Metropolis dynamics of an Ising chain with second-neighbour coupling

Each site of an infinite chain has a spin + or −. A configuration's weight has a factor 1/3 for each pair of equal neighbours, 2 for each equal pair at distance 2 and 2 for each + spin. Each site flips at the rate min(1, new weight/old weight). Bound the generator's gap Δ in equilibrium.

All bounds are rounded outwards (lower ones down, upper ones up). The percentage width comes from the printed bounds, as does the factor after “at least”, which is rounded down.

Minus the generator is H = Σhᵢ, where hᵢ flips site i (the dot), and is a projector times the sum g of its two rates:
context | + → − | − → + | g
++·++ | 1 | 8/9 | 17/9
++·+− −+·++ | 1 | 2/9 | 11/9
++·−+ +−·++ | 1/8 | 1 | 9/8
++·−− +−·+− −+·−+ −−·++ | 1/2 | 1 | 3/2
+−·−+ | 1/72 | 1 | 73/72
+−·−− −−·−+ | 1/18 | 1 | 19/18
−+·+− | 1 | 1/18 | 19/18
−+·−− −−·+− | 1 | 1/2 | 3/2
−−·−− | 2/9 | 1 | 11/9

Path coupling gives Δ ≥ κ if a one-site difference between two copies always heals faster, by κ, than it spreads. It spreads to a neighbour at the difference of that neighbour's two flip rates. The worst contexts, one for each net rate:
context | healing rate | spreading rates at offsets −2,−1,1,2 | net
−−−+·+−−− | 19/18 | 1/2, 4/9, 4/9, 1/2 | −5/6
−++−·−+−− | 73/72 | 1/2, 7/9, 4/9, 1/6 | −7/8
+++−·−+++ | 73/72 | 3/8, 7/9, 7/9, 3/8 | −31/24
+++−·−++− | 73/72 | 3/8, 7/9, 7/9, 1/2 | −17/12
−++−·−++− | 73/72 | 1/2, 7/9, 7/9, 1/2 | −37/24
So it fails.

On 2 free sites (in parentheses) between fixed ones, the slowest blocks of H are
++(++,+−,−+,−−)+− (and 1 more with this spectrum): [[144,−72,−72,0], [−16,25,0,−9], [−64,0,100,−36], [0,−72,−72,144]]/72, characteristic polynomial x(x − 2)(1296x² − 4842x + 2875), eigenvalues 0, 0.741, 2, 3.00
++(++,+−,−+,−−)−− (and 1 more with this spectrum): [[27,−9,−18,0], [−18,27,0,−9], [−4,0,5,−1], [0,−18,−18,36]]/18, characteristic polynomial x(72x³ − 380x² + 602x − 275), eigenvalues 0, 0.798, 1.76, 2.72
−+(++,+−,−+,−−)+− (and 1 more with this spectrum): [[36,−18,−18,0], [−4,13,0,−9], [−4,0,13,−9], [0,−18,−18,36]]/18, eigenvalues 0, 13/18, 2, 49/18
−+(++,+−,−+,−−)−− (and 1 more with this spectrum): [[27,−9,−18,0], [−18,36,0,−18], [−1,0,2,−1], [0,−9,−18,27]]/18, characteristic polynomial x(2x − 3)(18x² − 65x + 41), eigenvalues 0, (65 − √1273)/36, 3/2, (65 + √1273)/36

On 3 free sites, the slowest blocks of H are
++(+++,++−,+−+,+−−,−++,−+−,−−+,−−−)−− (and 1 more with this spectrum): [[180,−36,−72,0,−72,0,0,0], [−72,180,0,−36,0,−72,0,0], [−16,0,29,−4,0,0,−9,0], [0,−72,−72,180,0,0,0,−36], [−64,0,0,0,172,−72,−36,0], [0,−16,0,0,−36,56,0,−4], [0,0,−72,0,−72,0,160,−16], [0,0,0,−72,0,−72,−72,216]]/72, eigenvalues 0, 0.400, 1.60, 1.69, 1.97, …
−+(+++,++−,+−+,+−−,−++,−+−,−−+,−−−)−− (and 1 more with this spectrum): [[45,−9,−18,0,−18,0,0,0], [−18,45,0,−9,0,−18,0,0], [−4,0,14,−1,0,0,−9,0], [0,−18,−18,54,0,0,0,−18], [−4,0,0,0,31,−18,−9,0], [0,−1,0,0,−9,11,0,−1], [0,0,−18,0,−18,0,40,−4], [0,0,0,−9,0,−18,−18,45]]/18, eigenvalues 0, 0.441, 1.64, 1.68, 1.92, …

The transfer matrix on ++, +−, −+, −− is [[4,3,0,0], [0,0,12,1], [2,6,0,0], [0,0,6,2]]/3. From 9x⁴ − 18x³ − 64x² + 108x − 36 = 0 its top eigenvalue is 3.174, with left vector (1, 2.055, 2.762, 0.2732) and right (1, 1.841, 1.370, 1.093). Unrounded, these give P(+++) = 0.0474, P(++−) = 0.0654, P(+−+) = 0.4002, P(+−−) = 0.0266, P(−++) = 0.0654, P(−+−) = 0.3613, P(−−+) = 0.0266, P(−−−) = 0.0071.

Upper bounds. A test function Σₓe^(ikx)uₓ gives Δ ≤ f/S, its Dirichlet form over its variance, per site. Below, [w] is 1 where the string w occurs and 0 elsewhere. For u = spin at k = π, f sums probability × rate × |change|² over one direction of each move that contributes: ++(−→+)++ 0.00940 × 8/9 × 4; ++(−→+)+− 0.0519 × 2/9 × 4; ++(−→+)− 0.00408 × 1 × 4; −+(−→+)++ 0.0519 × 2/9 × 4; −+(−→+)+− 0.287 × 1/18 × 4; −+(−→+)−+ 0.0178 × 1 × 4; −+(−→+)−− 0.00473 × 1/2 × 4; −(−→+)− 0.00707 × 1 × 4; +−(−→+)+ 0.0210 × 1 × 4; −−(−→+)++ 0.000856 × 1 × 4; −−(−→+)+− 0.00473 × 1/2 × 4. S is the Fourier sum of the covariances at all distances, and both come from unrounded values. The best few distinct bounds from each length of string, with k the best multiple of π/2 or π/3 for each u:
u | mean | covariance at distance 0, 1, … | k | S | f | Δ ≤
spin | 0.0791 | 0.994, −0.713, 0.626 | π | 9.74 | 0.412 | 0.0423
[++] | 0.113 | 0.100, 0.0347, 0.00718 | 0 | 0.195 | 0.238 | 1.23
[+−] | 0.427 | 0.245, −0.182, 0.157 | π | 2.450 | 0.1514 | 0.0618
[+−+] | 0.400 | 0.240, −0.160, 0.158 | π | 2.384 | 0.1094 | 0.0459
[−+−] | 0.361 | 0.231, −0.131, 0.156 | π | 2.21 | 0.134 | 0.0607
[+−+−] | 0.339 | 0.224, −0.115, 0.154, −0.115 | π | 2.152 | 0.1659 | 0.0771
Optimizing u on 3, 4, 5, 7, 9 sites (4, 8, 16, 64, 256 parameters, 0.5 s) gives Δ ≤ 0.0420, 0.0419, 0.0413, 0.0411, 0.0411 at k = π.

Lower bounds. Let εₘ be the least nonzero level of m consecutive terms with the worst fixed boundary. Terms more than 2 apart commute, so their products are ≥ 0, and ‖h‖ ≤ 17/9. Squaring the block and adding its translates, as Knabe did, then gives Δ ≥ (mεₘ − 2² × 17/9)/(m − 2), which no length below makes positive. More flexibly, a semidefinite program makes Σᵢⱼhᵢhⱼ/(m − |i − j|) − γΣhᵢ/m + Y⊗1 − 1⊗Y ≥ 0 on the block, where Y acts on the excited states of m − 1 terms, within each class of strings that they connect. Over all translates Y cancels and only distant products are missing, so H² ≥ γH and Δ ≥ γ.
m | largest matrix | εₘ ≥ | that boundary | unknowns in Y | γ | seconds
3 | 8 | 0.3998 | ++…−− | 96 | fails (≈ −0.047) | 0.03
4 | 16 | 0.2637 | −−…−− | 448 | 0.0196 | 0.2
5 | 32 | 0.2097 | ++…−− | 1920 | 0.0253 | 2
6 | 64 | 0.1665 | −−…−− | 7936 | 0.0353 | 75
7 | 128 | 0.1423 | ++…−− | – | not run | 0.08
8 | 256 | 0.1223 | ++…++ | – | not run | 0.4

What mattered at m = 5. Each version of that inequality is limited by a worst block state (uncertified), whose products at distance 0, 1, … add up to about the best γ, in units of its energy. With Y = 0 it has 12, 22, 32, 22, 12% of its energy on successive terms (averaged over degenerate states), whereas Y forces equal shares.
version | % of its energy in the leading contexts | products by distance | γ
Y = 0 | ++·+−: 12.9, −+·++: 12.9, +−·+−: 12.7, −+·−+: 12.7, the rest: 48.8 | 1.384, −1.050, −0.555, 0.004, 0.004 | none
no products beyond distance 2 | +−·+−: 17, −+·−+: 17, ++·+−: 12, −+·++: 12, the rest: 42 | 1.3708, −0.8861, −0.4685 | 0.0162
full | +−·+−: 24.4, −+·−+: 24.4, ++·+−: 13.0, −+·++: 13.0, the rest: 25.2 | 1.3863, −0.9760, −0.3864, 0.0006, 0.0009 | 0.0253

So 0.0353 ≤ Δ ≤ 0.0411, a width of 14% of the upper bound. The level ε₈ exceeds Δ by a factor of at least 2.9.